A quantum dot of 18 unit cubes in three layers

Layer 1:
· · A · · ·
· · B C · ·
· D E F · ·

Layer 2:
· · · · · ·
· · G H · ·
I J K L M N

Layer 3:
· · · · · ·
· · O P · ·
· · Q R · ·

Layers are stacked along z, with x to the right and y up the page. Bound the lowest eigenvalue λ of the continuum −∇² in the union of A to R, with ψ = 0 on its surface. Where is the coarse lower bound's slack?

Bounds are rounded outwards (lower ones down, upper ones up). Gaps come from the printed bounds.

Enlarging the dot lowers λ, so the enclosing 6×3×3 box gives λ ≥ π²(1/36 + 1/9 + 1/9) ≥ 2.467. The ball of the same volume 18, with a radius just under 1.6258, lies lower too (Faber–Krahn), so λ ≥ π²/1.6258² ≥ 3.733. Along a wall-to-wall chord of length ℓ, the kinetic energy is at least π²/ℓ² per unit probability. Summed over the axis-parallel chords through a point, 1/ℓ² is 1/9 + 1/9 + 1/9 = 1/3 in E; 1/36 + 1/9 + 1/4 = 7/18 in K and L; 1/9 + 1/9 + 1/4 = 17/36 in B and F; 1/9 + 1/4 + 1/4 = 11/18 in C, G, H, O, P, Q and R; 1/36 + 1/4 + 1 = 23/18 in J; 1/9 + 1/4 + 1 = 49/36 in D; and no less in A, I, M and N. So λ ≥ π²/3 ≥ 3.289.

A plane section, which costs at least its own lowest level (certified separately), can replace two of the chords. Each cube then pays for its section and for the chord normal to it.

normal | sections and their lower bounds | a cheapest cube | λ ≥
x | ABEGKOQ 3.47; CFHLPR 3.56; DJ 12.33; I, M, N 19.73 | K: 3.47 + π²/36 | 3.74
y | DEFIJKLMNQR 2.55; BCGHOP 3.56; A 19.73 | E: 2.55 + π²/9 | 3.64
z | ABCDEF 4.47; GHIJKLMN 4.48; OPQR 4.93 | B: 4.47 + π²/9 | 5.56

The inscribed 2×2×3 box BCEFGHKLOPQR gives λ ≤ 11π²/18 ≤ 6.032. A better trial state mixes the normalized ground states of four boxes, each extended by zero: u₁ on BCEFGHKLOPQR (2×2×3, level 6.032), u₂ on DEFJKL (3×1×2, level 13.44), u₃ on IJKLMN (6×1×1, level 20.02) and u₄ on ABE (1×3×1, level 20.84). Where they overlap, (∫uᵢuⱼ, ∫∇uᵢ·∇uⱼ) is (0.394, 1.84) for u₁u₂; (0.307, 1.19) for u₁u₃; (0.174, 0.812) for u₁u₄; (0.492, 6.21) for u₂u₃; (0.153, 0.718) for u₂u₄. These are rounded to the safe side, and ψ = 50u₁ + 3u₂ + 2u₃ + u₄ has ∫ψ² ≥ 2717.822 and ∫|∇ψ|² ≤ 16251.908, so λ ≤ 5.980.

Hersch's method gives each shared face its own number p, and adds p∫ψ² over that face to the energy on one side and −p∫ψ² on the other, which changes nothing in total. Each cube then separates into intervals with these Robin coefficients at their ends (∞ at walls), and λ is at least the lowest cube's level. The table gives each interval's two coefficients and its ground state, with rounded constants and coordinates measured within the cube, and adds up the exact levels, each rounded down.

cube | x ends: ground state | y | z | level ≥
A | (∞, ∞): sin(πx) | (−3.76, ∞): sinh(3.76(1−y)) | (∞, ∞): sin(πz) | 9.86 − 14.11 + 9.86 = 5.61
B | (∞, 0.27): sin(1.73x) | (−0.32, 3.76): sin(1.00(1−y) + 0.26) | (∞, −0.39): sin(1.27z) | 2.97 + 1.00 + 1.62 = 5.59
C | (−0.27, ∞): sin(1.38(1−x)) | (0.02, ∞): sin(1.58(1−y)) | (∞, −0.56): sin(1.10z) | 1.89 + 2.50 + 1.20 = 5.59
D | (∞, −2.27): sinh(2.22x) | (∞, ∞): sin(πy) | (∞, −0.77): sin(0.812z) | −4.92 + 9.86 + 0.65 = 5.59
E | (2.27, 0.02): sin(1.13x + 0.46) | (∞, 0.32): sin(1.75y) | (∞, −0.54): sin(1.12z) | 1.27 + 3.06 + 1.25 = 5.58
F | (−0.02, ∞): sin(1.56(1−x)) | (∞, −0.02): sin(1.56y) | (∞, −0.74): sin(0.861z) | 2.42 + 2.42 + 0.74 = 5.58
G | (∞, 0.07): sin(1.61x) | (−0.22, ∞): sin(1.42(1−y)) | (0.39, 0.7): cos(0.990z − 0.38) | 2.60 + 2.00 + 0.98 = 5.58
H | (−0.07, ∞): sin(1.52(1−x)) | (−0.16, ∞): sin(1.46(1−y)) | (0.56, 0.7): cos(1.07z − 0.48) | 2.32 + 2.13 + 1.13 = 5.58
I | (∞, −3.76): sinh(3.76x) | (∞, ∞): sin(πy) | (∞, ∞): sin(πz) | −14.11 + 9.86 + 9.86 = 5.61
J | (3.76, −2.84): sinh(2.84x + 0.98) | (∞, ∞): sin(πy) | (0.77, ∞): sin(1.95(1−z)) | −8.06 + 9.86 + 3.79 = 5.59
K | (2.84, 0.06): sin(1.22x + 0.40) | (∞, 0.22): sin(1.70y) | (0.54, 0.85): cos(1.11z − 0.45) | 1.47 + 2.88 + 1.22 = 5.57
L | (−0.06, 3.76): sin(1.21(1−x) + 0.31) | (∞, 0.16): sin(1.67y) | (0.74, 0.81): cos(1.17z − 0.56) | 1.46 + 2.77 + 1.36 = 5.59
M | (−3.76, 3.76): exp(−3.76x) | (∞, ∞): sin(πy) | (∞, ∞): sin(πz) | −14.14 + 9.86 + 9.86 = 5.58
N | (−3.76, ∞): sinh(3.76(1−x)) | (∞, ∞): sin(πy) | (∞, ∞): sin(πz) | −14.11 + 9.86 + 9.86 = 5.61
O | (∞, 0.01): sin(1.58x) | (−0.1, ∞): sin(1.50(1−y)) | (−0.7, ∞): sin(0.921(1−z)) | 2.48 + 2.26 + 0.84 = 5.58
P | (−0.01, ∞): sin(1.56(1−x)) | (−0.08, ∞): sin(1.52(1−y)) | (−0.7, ∞): sin(0.921(1−z)) | 2.44 + 2.30 + 0.84 = 5.58
Q | (∞, 0.02): sin(1.58x) | (∞, 0.1): sin(1.63y) | (−0.85, ∞): sin(0.661(1−z)) | 2.50 + 2.66 + 0.43 = 5.59
R | (−0.02, ∞): sin(1.56(1−x)) | (∞, 0.08): sin(1.62y) | (−0.81, ∞): sin(0.741(1−z)) | 2.42 + 2.62 + 0.54 = 5.58

Hence λ ≥ 5.57, set by K, which beats the planes' 5.56. Subdividing tightens this. Each row below uses the optimal p on its grid for the lower bound, and Rayleigh–Ritz with piecewise triquadratic functions for the upper one. Graded parts grow as 1:3:5 from both ends.

parts per side | numbers p | functions | lower | upper | gap/upper | time
1 | 27 | 59 | 5.60 | 5.87 | 4.6% | 10 ms
2 equal | 324 | 767 | 5.66 | 5.80 | 2.4% | 70 ms
4 equal | 3024 | 7583 | 5.718 | 5.783 | 1.1% | 1.0 s
4 graded | 3024 | 7583 | 5.736 | 5.779 | 0.74% | 0.9 s
6 graded | 10692 | 27359 | 5.754 | 5.776 | 0.38% | 7.8 s

With undivided cubes, the best p makes all 18 levels equal, and their Lagrange multipliers act as probabilities. On the best trial state the 18 inequalities have a total slack of 5.776 − 5.60 ≈ 0.18. The shares, uncertified, are:

cube | multiplier | trial probability | slack
K | 17.3% | 16.9% | 33.2%
L | 15.4% | 15.6% | 27.3%
G | 14.4% | 14.6% | 3.3%
H | 13.6% | 14.0% | 1.5%
E | 6.3% | 6.0% | 10.8%
B | 5.8% | 5.4% | 10.5%
F | 4.6% | 4.9% | 0.9%
C | 4.7% | 4.7% | 0.8%
Q | 4.3% | 4.5% | 1.0%
R | 4.2% | 4.4% | 0.7%
O | 4.0% | 4.2% | 0.1%
P | 3.9% | 4.2% | <0.1%
J | 0.7% | 0.3% | 4.2%
D | 0.4% | 0.2% | 1.4%
M | 0.3% | 0.1% | 3.0%
A | 0.1% | <0.1% | 1.3%
the other two together | <0.1% | <0.1% | <0.1%